Error bounds on the number of promoted electrons in PH₂Li

PH₂Li has the mirror plane yz, with z pointing from P to Li and the PH₂ bisector tilted by ω from −z towards +y. It has P–H = 1.44 Å, P–Li = 2.35 Å, ∠HPH = 92° and ω = 89°. Ĥ is the Coulomb Hamiltonian of 8 electrons (12 more are frozen) in 7 orbitals: 6a′² 2a″² 7a′² 8a′² of Hartree–Fock (RHF) in cc-pVDZ, and the span of their 3 most occupied MP2 natural virtuals. Its rounded integrals define a finite-basis problem, not the continuum one. Energies are in mEh, with totals counted from E(RHF) = −349.344 Eh. The Fock levels are 6a′ −750 (62% on P), 2a″ −446 (55% on H), 7a′ −353 (73% on P), 8a′ −262 (88% on P), 3a″ 350 (57% on P), 9a′ 399 and 10a′ 490. Percentages are uncertified weights of orbitals on sets of like atoms and, below, of vectors in excitations i → a of the RHF determinant (only the largest are listed).

ψ is the lowest of 260 ¹A′ states (in Cs), and A is the number of promoted electrons, the total occupation of the orbitals that RHF leaves empty. Operators are projected on these states. Enclose ⟨A⟩ in ψ from the means E, a and standard deviations σ, Δ of Ĥ, A in trial states φ: configuration interaction truncated by excitation rank. A sharp floor under the second level may be used. Bounds are rounded outwards. Widths are taken from the printed bounds; other table entries, intermediate steps and diagnostics use unrounded values.

As an exception, ratios quoted in the text come from the printed numbers. Bounds on sin θ are rounded up, and the worst-case cos θ down.

The one-electron matrix of A has the rounded eigenvalues 0 (×4), 1 (×3). Filling the unrounded ones from either end with 4 pairs gives A₋ = 0 ≤ A ≤ A₊ = 6. The determinant is an eigenstate of A, with Δ = 0, and its σ² = 228² is 15% 7a′ 8a′ → 9a′ 10a′, 11% 8a′² → 9a′² and 9.8% 2a″² → 3a″². The second ¹A′ level (72% 8a′ → 9a′), rounded down, is β = 384. A verified Cholesky factorization of Ĥ − β plus a rank-one term proves that only ψ lies below it (this step needs the whole matrix, and is not timed below).

Write ψ = φ cos θ + χ sin θ, with χ ⊥ φ. Any admixture of levels above β adds to the spread of φ's energy, so (Temple, Eckart) tan θ ≤ σ/(β − E), which for CISD is 51.60/(384 + 42.8): at worst, sin θ = 0.1201 and cos θ = 0.9927. If B ⪰ 0 has mean b in φ, Cauchy–Schwarz gives ⟨B⟩ ≥ ⟨ψ|B|φ⟩²/b ≥ (b cos θ − Δ sin θ)²/b for a positive bracket (Weinhold). Here a = 0.072 and Δ = 0.3728. For B = A the bracket is 0.072×0.9927 − 0.3728×0.1201 = 0.027, so ⟨A⟩ ≥ 0.027²/0.072 ≈ 0.01. For B = 6 − A the bracket is 5.928×0.9927 − 0.3728×0.1201 = 5.840, so ⟨A⟩ ≤ 6 − 5.840²/5.928 ≈ 0.25.

The same steps for each trial state, with the milliseconds taken to find it, give:
φ | dimension | ms | E | σ | a | Δ | sin θ ≤ | lower | upper
RHF | 1 | <0.1 | 0.0 | 228 | 0.000 | 0 | 0.511 | A₋ | 1.57
CISD | 51 | 0.2 | −42.8 | 51.6 | 0.072 | 0.373 | 0.121 | 0.01 | 0.25
CISDT | 134 | 0.5 | −43.2 | 44.4 | 0.074 | 0.378 | 0.104 | 0.01 | 0.22
CISDTQ | 222 | 1 | −44.1 | 5.92 | 0.079 | 0.393 | 0.0139 | 0.068 | 0.091
CISDTQ5 | 253 | 2 | −44.1 | 3.77 | 0.079 | 0.393 | 0.00882 | 0.071 | 0.087

Every other configuration has A ≥ 1, so the RHF determinant has a weight of at least 0.913 in ψ. The width at CISDTQ5 is 20% of 0.0787, the distance from RHF's 0 to the uncertified true 0.0787.

Diagonalization (uncertified) gives E₀ = −44.07 and ⟨A⟩ = 0.0787, and locates the slack. For some of the trial states, the table compares the bound on sin θ that an exact E₀ would allow with the true value, and then shows what the error χ is made of and how much it changes ⟨A⟩:
φ | E − E₀ | Eckart's √((E − E₀)/(β − E₀)) | true sin θ | χ | cosine of χ and (A − a)φ | linear term, sin 2θ ⟨χ, Aφ⟩ | ⟨A⟩ − a
CISD | 1.3 | 0.055 | 0.025 | 64% quadruples | 0.21 | 0.0040 | 0.0063
CISDT | 0.89 | 0.046 | 0.021 | 94% quadruples | 0.18 | 0.0029 | 0.0046
CISDTQ | 0.011 | 0.0052 | 0.0019 | 60% 5-fold excitations | 0.048 | 7.3×10⁻⁵ | 9.2×10⁻⁵
CISDTQ5 | 0.0044 | 0.0033 | 0.0012 | 98% 6-fold excitations | 0.032 | 3.0×10⁻⁵ | 3.8×10⁻⁵

At CISDT, the bound on sin θ is 5.0 times the truth: it allows for an error only 428 above E₀, while the root-mean-square excitation is 2120. For CISDT, (A − a)φ is 95% doubles and χ mainly quadruples, and taking the two as parallel overstates the linear term 5.6-fold.

With CISDTQ5's sin θ ≤ 0.00882, other observables are bounded too:
observable | range | RHF | a | Δ | lower | upper
kinetic energy, ½Σp² over the 8 active electrons (in Eh) | [7.15, 15.35] | 9.285 | 9.334 | 1.27 | 9.311 | 9.357
spatial extent, Σr² over the 8 active electrons, about the centre of nuclear charge (in a₀²) | [45.4, 79] | 60.26 | 60.27 | 5.84 | 60.16 | 60.38

Varying P–Li, with new orbitals, CISDTQ5 gives:
P–Li | β − E | σ | sin θ ≤ | range | a | Δ | lower | upper
2.00 Å | 437 | 3.95 | 0.00904 | [0, 6] | 0.079 | 0.394 | 0.072 | 0.087
2.35 Å | 428 | 3.77 | 0.00882 | [0, 6] | 0.079 | 0.393 | 0.071 | 0.087
2.70 Å | 384 | 4.22 | 0.0111 | [0, 6] | 0.086 | 0.411 | 0.077 | 0.097
3.20 Å | 278 | 5.57 | 0.0201 | [0, 6] | 0.117 | 0.477 | 0.098 | 0.139
3.80 Å | 191 | 7.71 | 0.0403 | [0, 6] | 0.19 | 0.601 | 0.14 | 0.26